Weighted clusters for the spin-1/2 XXZ model on the bilayer martini lattice, J = (−1, −1, −1, −1), Δ = −4

Spins 1/2 sit on the infinite bilayer martini lattice. Its 2D cell has eight sites (A1 to A6, B1, B2), and B1(0,−1) is B1 shifted by (0,−1) cells. Each cell's 16 bonds form four symmetry classes:
class 1, J₁ = −1: A1–A2, A1–A4, A2–A4, A3–A5, A3–A6, A5–A6 (in a layer, making triangles)
class 2, J₂ = −1: A1–B1(0,−1), A2–B1(−1,0), A3–B2(−1,0), A4–B1, A5–B2, A6–B2(0,−1) (in a layer, making three-arm stars)
class 3, J₃ = −1: A1–A6, A2–A3, A4–A5 (rungs, making dimers)
class 4, J₄ = −1: B1–B2 (rungs, making dimers)
H = Σ J (SˣᵢSˣⱼ + SʸᵢSʸⱼ + Δ SᶻᵢSᶻⱼ) counts each bond once, with Δ = −4 and ħ = 1. Bound the ground-state energy per site, e.

Bounds are rounded outwards (lower ones down, upper ones up). Gaps and percentages come from the printed numbers.

Let t₁, t₂, t₃, t₄ be the means of ⟨SˣSˣ + SʸSʸ⟩ over each class and z₁, z₂, z₃, z₄ those of ⟨SᶻSᶻ⟩ over each class. Then e = −0.75 t₁ − 0.75 t₂ − 0.375 t₃ − 0.125 t₄ + 3z₁ + 3z₂ + 1.5 z₃ + 0.5 z₄. One bond splits by its total Sᶻ, with levels −1.5, −0.5, 1. Term by term, e ≥ −2 × 1.5 = −3.0000.

Any state bounds e from above. These repeat a unit along the given cell vectors, perhaps with commuting or disjoint gates on top, so that interval arithmetic can evaluate them on the infinite lattice.
optimized unit | repeated by | e ≤
16 unentangled spins | (1,0) (1,−2) | −1.5 + 10⁻⁶
16 spins with 32 commuting gates exp(−iθSᶻSᶻ), one a bond, in local axes | (1,0) (1,−2) | −1.5559
one 16-site cluster | (1,0) (1,−2) | −1.5469
one 16-site cluster joined by three 4-site gates | (1,0) (1,−2) | −1.5585

For Anderson's cluster bound, spread one cell's total couplings, −6 for t₁, −6 for t₂, −3 for t₃, −1 for t₄, 24 for z₁, 24 for z₂, 12 for z₃ and 4 for z₄, over the matching terms in a cluster, to make an operator W. Averaged over its symmetry copies, ⟨W⟩ = 8e in the ground state, so e ≥ λ/8 for its lowest eigenvalue λ. The weights can be tuned, and other terms added with weights that cancel over equivalent places, since neither changes that average. These are five of 31 clusters tried with tuned weights, each the best trade-off of bound and simplicity in its size range, except IV, picked as a weaker contrast:
I, A1 with its four neighbours and one further site: A1, B1(0,−1), A6, B2(0,−1), A2, A4
II, A1 with its four neighbours and three further sites: A1, B1(0,−1), A6, B2(0,−1), A2, A4, A4(0,−1), A2(1,−1)
III, a square with two of its six neighbours and six further sites: A1, A2, A3, A6, A4, A5, B1, B2, A1(0,1), A2(1,0), A3(1,0), A6(0,1)
IV, a class-1 triangle with its six neighbours and three further sites: A1, A2, A4, A3, A5, A6, B1, B1(−1,0), B1(0,−1), B2, B2(−1,0), B2(0,−1)
V, B1 with its four neighbours and nine further sites: B1, B2, A4, A1(0,1), A2(1,0), A5, A3(1,0), A6(0,1), A1, A2, A1(1,0), A2(0,1), A4(1,0), A4(0,1)

The table has certified lower bounds on e, with the number of free weights in brackets. The gap is from a row's best bound to the best trial state's energy, relative to that energy's magnitude, 1.5585.
cluster | sites | bonds by class | equal weights | tuned weights | added pair terms | added four-site terms | gap | seconds
I | 6 | 3+2+1+1 | −1.8040 | −1.6492 (4) | −1.6487 (6) | −1.6486 (8) | 5.8% | 0.4
II | 8 | 3+4+1+1 | −1.7286 | −1.5798 (6) | −1.5732 (12) | −1.5724 (32) | 0.89% | 1
III | 12 | 6+6+5+1 | −1.6442 | −1.5678 (8) | −1.5660 (16) | not run | 0.48% | 3
IV | 12 | 6+6+3+3 | −1.6363 | none free | none free | none free | 5.0% | 0.5
V | 14 | 9+6+3+1 | −1.6966 | −1.5689 (4) | −1.5679 (8) | not run | 0.60% | 10
On III, tuned weights close 89% of the gap from −1.6442 and added pair terms 2.1%. The 8 sites of II beat the 12 of IV by 0.0639.

Number the sites of III from 1 to 12. Each row's terms share its weight evenly.
for | terms | equal weight | mean in a ground state of that W | tuned weight
t₁ | 1–2, 3–4 | −2 | 0.227 | 0.21
t₁ | 1–5, 2–5, 3–6, 4–6 | −4 | 0.114 | −6.21
t₂ | 5–7, 6–8 | −2 | 0.062 | −3.16
t₂ | 7–9, 7–10, 8–11, 8–12 | −4 | 0.075 | −2.84
t₃ | 1–4, 2–3 | −1.2 | 0.321 | 0.07
t₃ | 5–6 | −0.6 | 0.090 | −2.25
t₃ | 9–12, 10–11 | −1.2 | 0.090 | −0.82
t₄ | 7–8 | −1 | 0.048 | −1
z₁ | 1–2, 3–4 | 8 | −0.098 | 7.96
z₁ | 1–5, 2–5, 3–6, 4–6 | 16 | −0.075 | 16.04
z₂ | 5–7, 6–8 | 8 | −0.225 | 15.86
z₂ | 7–9, 7–10, 8–11, 8–12 | 16 | −0.240 | 8.14
z₃ | 1–4, 2–3 | 4.8 | −0.198 | 0.28
z₃ | 5–6 | 2.4 | −0.220 | 14.82
z₃ | 9–12, 10–11 | 4.8 | −0.244 | −3.1
z₄ | 7–8 | 4 | −0.235 | 4
Equal weights let t₃ be 0.090 on 9–12 but 0.321 on the equivalent 1–4. Tuning gives these two terms the weights −0.41 and 0.035, and both means become 0.126 in a mixture of the tuned W's lowest states. For total Sᶻ = 0, 1, 2, 3, 4, W's lowest levels are −12.5426, −12.4528, −12.2738, −11.9311, −8.1066, and no other sector goes below the least of them. With these rounded weights, interval Cholesky factorization proves W ≥ −12.5427, so e ≥ −1.5679. The table's −1.5678 comes from a separate certificate, with the weights tuned to seven decimals.

That optimum still tells apart operators that the lattice makes equivalent. Added terms equalize the set below, the best of up to four tried, using one of the eight further free weights.
added terms | mean beforehand | weight
Sᶻ₅Sᶻ₁₂, Sᶻ₆Sᶻ₉, Sᶻ₆Sᶻ₁₀, Sᶻ₅Sᶻ₁₁ | −0.221 | 4.31
Sᶻ₉Sᶻ₁₁, Sᶻ₁₀Sᶻ₁₂ | −0.229 | −4.31
The 16 earlier weights are now 0.2, −6.2, −3.11, −2.89, 0.07, −2.84, −0.23, −1, 7.96, 16.04, 16.12, 7.88, 0.3, 12.85, −1.15, 4. With this rounding, W ≥ −12.5319, so e ≥ −1.5665, a gain of 0.0014. The table's −1.5660 comes from a separate certificate, with all 16 free weights tuned to seven decimals.

The best lower bound is the table's entry for III with added pair terms, whose certificate isn't printed. So −1.5660 ≤ e ≤ −1.5585, which is 0.0585 to 0.0660 below the unentangled state's −1.5. Diagonalizing 16 sites with periods (1,0) (1,−2) gives an uncertified −1.5601.
uncertified mean | optimum of cluster III | best trial state | difference × coefficient in e
t₁ | 0.0516 | 0.0471 | 0.0034
t₂ | 0.0674 | 0.0550 | 0.0093
t₃ | 0.1233 | 0.0973 | 0.0098
t₄ | 0.0530 | 0.0447 | 0.0010
z₁ | −0.0823 | −0.0821 | 0.0006
z₂ | −0.2333 | −0.2373 | −0.0120
z₃ | −0.2389 | −0.2409 | −0.0030
z₄ | −0.2369 | −0.2406 | −0.0019
The last column adds up to 0.0072, which differs from cluster III's gap of 0.0075 owing to rounding.

Retuning cluster III, without added terms, at other values of Δ gives these bounds, beside some of its uncertified means:
Δ | e ≥ | z₁ | z₂ | z₃ | z₄
−7 | −2.6614 | −0.08 | −0.25 | −0.25 | −0.25
−6 | −2.2929 | −0.08 | −0.24 | −0.25 | −0.24
−5 | −1.9274 | −0.08 | −0.24 | −0.24 | −0.24
−3 | −1.2217 | −0.08 | −0.21 | −0.22 | −0.22
−2 | −0.9160 | −0.08 | −0.16 | −0.18 | −0.17
0 | −0.5735 | −0.05 | −0.05 | −0.05 | −0.05
Used as a trial state at another Δ, the original ground state has energy e + (−0.75 z₁ − 0.75 z₂ − 0.375 z₃ − 0.125 z₄)(Δ + 4), which can't be below that row's bound. Since e ≤ −1.5585, Δ = −3 gives 0.75 z₁ + 0.75 z₂ + 0.375 z₃ + 0.125 z₄ ≤ (−1.2217 + 1.5585)/(−1) ≤ −0.336 and Δ = −6 gives 0.75 z₁ + 0.75 z₂ + 0.375 z₃ + 0.125 z₄ ≥ (−2.2929 + 1.5585)/2 ≥ −0.368.